Casimir inequalities for a spin-½ Heisenberg strip with three sites, one square and two pentagons per cell

Each cell n ∈ ℤ has spins aₙ, bₙ and cₙ of length ½ (ħ = 1), and

H = Σₙ [2 (aₙ·bₙ + bₙ·cₙ) + aₙ·bₙ₊₁ + bₙ·cₙ₊₁ + cₙ·aₙ₊₁].

Bound the ground-state energy per cell, e, in exact rationals by adding angular momenta.

Bounds and percentage ranges are rounded outwards (lower ends down, upper ends up), but a fraction's decimal after ≈ is rounded to the nearest. The gap and percentages come from the printed bounds.

Averaged over n, let x = ⟨aₙ·bₙ + bₙ·cₙ⟩/2, y = ⟨aₙ·bₙ₊₁ + bₙ·cₙ₊₁⟩/2 and z = ⟨cₙ·aₙ₊₁⟩, so that e = 4x + 2y + z. A block here is two groups of spins, with one coupling inside each and one between them. The pairs in a group of total length A add up to [A(A + 1) − Σs(s + 1)]/2, and groups of lengths A ≥ B have a scalar product in [−B(A + 1), AB]. A block's lowest level, averaged over its images under the lattice's symmetries, is a linear inequality on the means, and a linear program combines these.

Single bonds give x ≥ −3/4, y ≥ −3/4 and z ≥ −3/4, so e ≥ −3 − 3/2 − 3/4 = −21/4 = −5.25.

Blocks of three spins:
- b₁·(a₁ + c₁) ≥ −½×(1 + 1), so x ≥ −1/2 (the last optimum had −3/4).
- c₁·(b₁ + a₂) ≥ −½×(1 + 1), so x + z ≥ −1 (was −3/2).
- b₂·(a₁ + c₃) ≥ −½×(1 + 1), so y ≥ −1/2 (was −3/4).
Then e = 3x + (x + z) + 2y ≥ −3/2 − 1 − 1 = −7/2 = −3.5. An optimal point is x = −1/2, y = −1/2, z = −1/2.

Blocks of four spins:
- b₁·(a₁ + c₁ + c₂) ≥ −½×(3/2 + 1), so 2x + y ≥ −5/4 (was −3/2).
- c₂·(b₁ + b₂ + a₃) ≥ −½×(3/2 + 1), so x + y + z ≥ −5/4 (was −3/2).
Then e = x + (2x + y) + (x + y + z) ≥ −1/2 − 5/4 − 5/4 = −3. An optimal point is x = −1/2, y = −1/4, z = −1/2. Such blocks of five or six gain nothing in x, y and z alone.

Bring in the uncoupled p = ⟨aₙ·cₙ⟩ and q = ⟨bₙ·aₙ₊₁ + cₙ·bₙ₊₁⟩/2, which must cancel in the end:
- b₂·(a₁ + a₂ + c₂ + c₃) ≥ −½×(2 + 1), so x + y ≥ −3/4.
- (b₁ + c₁ + a₂)² ≥ 3/4 (spin ½ or more) puts its three pairs' sum at or above (3/4 − 3×3/4)/2, so x + z + q ≥ −3/4.
- (a₁ + b₁ + c₁)² ≥ 3/4 (spin ½ or more) puts its three pairs' sum at or above (3/4 − 3×3/4)/2, so 2x + p ≥ −3/4.
- With a₁ + b₂ of length 0 or 1, −2 c₁·(a₁ + b₂) + a₁·b₂ is at least 0 − 3/4 = −3/4 or −1 + 1/4 = −3/4, so y − 2p − 2q ≥ −3/4.
Then e = (7/5)(x + y) + (1/5)(x + y + z) + (4/5)(x + z + q) + (4/5)(2x + p) + (2/5)(y − 2p − 2q) ≥ −21/20 − 1/4 − 3/5 − 3/5 − 3/10 = −14/5 = −2.8. An optimal point is x = −2/5, y = −7/20, z = −1/2, p = 1/20, q = 3/20.

Bring in the uncoupled r = ⟨aₙ·aₙ₊₁ + cₙ·cₙ₊₁⟩/2 and t = ⟨bₙ·bₙ₊₁⟩, which must cancel in the end:
- With b₁ + c₁ of length 0 or 1, 2 (b₁ + c₁)·(a₁ + a₂ + c₂) + 5 b₁·c₁ is at least 0 − 15/4 = −15/4 or −5 + 5/4 = −15/4, so 7x + 2y + 2z + 2p + 2q + 2r ≥ −15/4.
- With a₂ + b₂ of length 0 or 1, (a₂ + b₂)·(a₁ + c₁ + c₂ + b₃) + 3 a₂·b₂ is at least 0 − 9/4 = −9/4 or −3 + 3/4 = −9/4, so 4x + 2y + z + p + q + r + t ≥ −9/4.
- With b₁ + c₁ of length 0 or 1, −2 b₂·(b₁ + c₁) + b₁·c₁ is at least 0 − 3/4 = −3/4 or −1 + 1/4 = −3/4, so x − 2q − 2t ≥ −3/4.
- With c₁ + a₂ of length 0 or 1, −2 a₁·(c₁ + a₂) + c₁·a₂ is at least 0 − 3/4 = −3/4 or −1 + 1/4 = −3/4, so z − 2p − 2r ≥ −3/4.
Then e = (7/9)(x + y) + (1/9)(7x + 2y + 2z + 2p + 2q + 2r) + (4/9)(4x + 2y + z + p + q + r + t) + (2/9)(2x + p) + (2/9)(x − 2q − 2t) + (1/9)(y − 2p − 2q) + (1/3)(z − 2p − 2r) ≥ −7/12 − 5/12 − 1 − 1/6 − 1/6 − 1/12 − 1/4 = −8/3 ≈ −2.6667. An optimal point is x = −1/2, y = −1/4, z = −1/6, p = 1/4, q = 0, r = 1/24, t = 1/8.

All two-group blocks of up to six among nine consecutive spins (ordered a₁, b₁, c₁, a₂, …), with 16 unknowns, give e ≥ −2.5942 from 11 inequalities, a separate certificate that is not printed. The uncoupled p, q, r and t were picked with hindsight, by trying subsets of the means in this program's certificate.

From above, take products of blocks in which two groups at full length are coupled to their least total spin. The projection theorem gives the moments, and a bond between blocks has their product. Periods of 1, 2 and 3 cells were searched.
- Single spins, repeated every cell: point a₁, c₁ up and b₁ down. Then x = −1/4, y = −1/4 and z = 1/4, so e ≤ −5/4 = −1.25.
- Pairs, repeated every two cells: couple a₁ with b₁ to a singlet, so that ⟨a₁·b₁⟩ = −3/4; likewise c₁ with a₂; likewise b₂ with c₂. Then x = (−2×3/4 + 2×0)/4 = −3/8, y = 0 and z = (−3/4 + 0)/2 = −3/8, so e ≤ −15/8 = −1.875.
- Up to five spins, repeated every cell: couple a₁ + c₁ (spin 1) with b₁ to total spin ½, pointing up, so that, for example, ⟨a₁·b₁⟩ = −1/2, ⟨aᶻ₁⟩ = 1/3 and ⟨bᶻ₁⟩ = −1/6. Then x = −1/2, y = −1/18 and z = 1/9, so e ≤ −2.

Numerically, locally translation-invariant density matrices on 11 spins certify e ≥ −2.302 (1 s for the best cluster tried), and a matrix-product state of bond dimension 32 certifies e ≤ −2.263 (1 s). The gap between the rational bounds −2.5942 (from all two-group blocks) and −2 is 0.594, about 26% of |e| ≈ 2.263. By the numerical bounds, the rational lower bound's own error is 49 to 56% of that gap.

The matrix-product state has x = −0.405, y = −0.192, z = −0.260, p = 0.123, q = 0.044, r = 0.039 and t = 0.066 (uncertified). Its excess over −8/3 is the sum of each inequality's slack times its multiplier:

inequality | slack | multiplier | product
x + y ≥ −3/4 | 0.153 | 7/9 | 0.119
7x + 2y + 2z + 2p + 2q + 2r ≥ −15/4 | 0.423 | 1/9 | 0.047
4x + 2y + z + p + q + r + t ≥ −9/4 | 0.258 | 4/9 | 0.115
2x + p ≥ −3/4 | 0.063 | 2/9 | 0.014
x − 2q − 2t ≥ −3/4 | 0.125 | 2/9 | 0.028
y − 2p − 2q ≥ −3/4 | 0.224 | 1/9 | 0.025
z − 2p − 2r ≥ −3/4 | 0.166 | 1/3 | 0.055

These products, from the rounded means, add up to 0.403.

With coupling J on the y and z bonds, e = 4x + 2Jy + Jz. Keep to coupled pairs. Other blocks then matter too:
- c₂·(b₁ + a₃) ≥ −½×(1 + 1), so y + z ≥ −1.

J | optimal x, y, z | e ≥
0 to 2 | −1/2, −1/4, −1/2 | −2 − J
2 to 8 | −1/4, −1/2, −1/2 | −1 − (3/2)J